Lower bounds from smaller clusters, for charges (−2, −2, +3, +3) of masses (3, 2, 1, 1)

Four point charges move in continuous three-dimensional space, with H = Σ pᵢ²/2mᵢ + Σᵢ<ⱼ qᵢqⱼ/rᵢⱼ and ħ = 1. Particles 1 to 4 have charges −2, −2, +3, +3 and masses 3, 2, 1, 1. E is the bottom of the spectrum, at zero total momentum, with identical particles symmetric in space. Labels such as 13 name groups of particles. Bound E by splitting H.

Bounds are rounded outwards (lower ones down, upper ones up), with each ν in the sums over pairs rounded down. Gaps, and percentages of them, come from the printed numbers.

If H is split into pieces, E is at least the sum of their ground energies. An attraction −g/r with kinetic energy νk²/2, where the momentum k is conjugate to the separation, has the ground energy −g²/(2ν). An isolated pair has ν = 1/mᵢ + 1/mⱼ:
attracting pairs | g | ν | energy alone
13, 14 | 6 | 4/3 | −13.5
23, 24 | 6 | 1.5 | −12

Drop the repulsions (12, 34) and divide each particle's kinetic energy equally among its attractions. Rounded down, the pairs get ν₁₃ = ν₁₄ = 2/3; ν₂₃ = ν₂₄ = 0.75, so E ≥ −½[2 × 36/(2/3) + 2 × 36/0.75] = −102.000. Better, particle 1 gives 0.5 to 13 and 0.5 to 14; 2 gives 0.5 to 23 and 0.5 to 24; 3 gives 0.54 to 13 and 0.46 to 23; 4 gives 0.54 to 14 and 0.46 to 24. Then ν₁₃ = ν₁₄ = 0.7066; ν₂₃ = ν₂₄ = 0.71, and E ≥ −½[2 × 36/0.7066 + 2 × 36/0.71] ≥ −101.653.

At zero total momentum p₁ can be eliminated, and any combination Σcₙpₙ with cⱼ − cᵢ = 1 (and c₁ = 0) is conjugate to the separation of i and j. A semidefinite program picks
k₁₃ = 0.422p₂ + p₃ + 0.253p₄, ν₁₃ = 0.973
k₁₄ = 0.422p₂ + 0.253p₃ + p₄, ν₁₄ = 0.973
k₂₃ = −0.485p₂ + 0.515p₃ − 0.151p₄, ν₂₃ = 1.03
k₂₄ = −0.485p₂ − 0.151p₃ + 0.515p₄, ν₂₄ = 1.03
To three decimals, Σνk² is 0.831p₂² + 1.332p₃² + 1.332p₄² + 0.665p₂·p₃ + 0.665p₂·p₄ + 0.664p₃·p₄, and twice the kinetic energy is 0.833p₂² + 1.333p₃² + 1.333p₄² + 0.667p₂·p₃ + 0.667p₂·p₄ + 0.667p₃·p₄. Unrounded, the latter minus the former is positive semidefinite. So E ≥ −½[2 × 36/0.973 + 2 × 36/1.03] ≥ −71.951.

A triple can also keep part of a repulsion. Each takes a positive part of the kinetic form, which fixes its three ν (rounded here, with their shares of the isolated values; the rest of each is spent in triples that lack that pair). Its energy is at least inf (hφ)/φ for its Hamiltonian h and any φ > 0 (Barta). Here log φ is a polynomial of 255 terms in compactified distances, and Bernstein expansions verify the infimum. With optimized shares:
134: potential −4.08/r₁₃ − 4.08/r₁₄ + 4.41/r₃₄, with ν₁₃ = 0.7654 (57%), ν₁₄ = 0.7654 (57%), ν₃₄ = 0.5491 (27%). Its pair 13 alone would have −10.87, and the triple is above −11.0549.
234: potential −4.02/r₂₃ − 4.02/r₂₄ + 4.59/r₃₄, with ν₂₃ = 0.8067 (54%), ν₂₄ = 0.8067 (54%), ν₃₄ = 0.1581 (7.9%). Its pair 23 alone would have −10.02, and the triple is above −10.1046.
123 (and likewise 124): potential −1.92/r₁₃ − 1.98/r₂₃ + 2/r₁₂, with ν₁₃ = 0.4737 (36%), ν₂₃ = 0.5017 (33%), ν₁₂ = 0.0120 (1.4%). Its pair 23 alone would have −3.907, and the triple is above −4.4465.
So E ≥ −11.0549 − 10.1046 − 2 × 4.4465 ≥ −30.053.

From above, the separately calculated fragments 13 + 24 give E ≤ −25.500, which 200 correlated Gaussians don't improve. Relative to that energy:
pieces | E ≥ | gap | seconds
pairs, equal shares | −102.000 | 300% | –
pairs, tuned shares | −101.653 | 299% | –
pairs, mixed momenta | −71.951 | 182% | 0.02
triples | −30.053 | 18% | 59
Thus −30.053 ≤ E ≤ −25.500, from the row for triples. Triples close 90% of the gap that pairs leave.

The rest is uncertified. The triples' own trial energies add up to −29.824, so up to about 5.0% of their gap comes from bounding them, and the rest from the splitting. With the repulsions dropped, the best triples would give about −69.3. The last column is the loss, relative to |E|, of the best splitting without that triple and its copies.
triple | loss without it
134 | 33%
234 | 31%
123 (×2) | 43%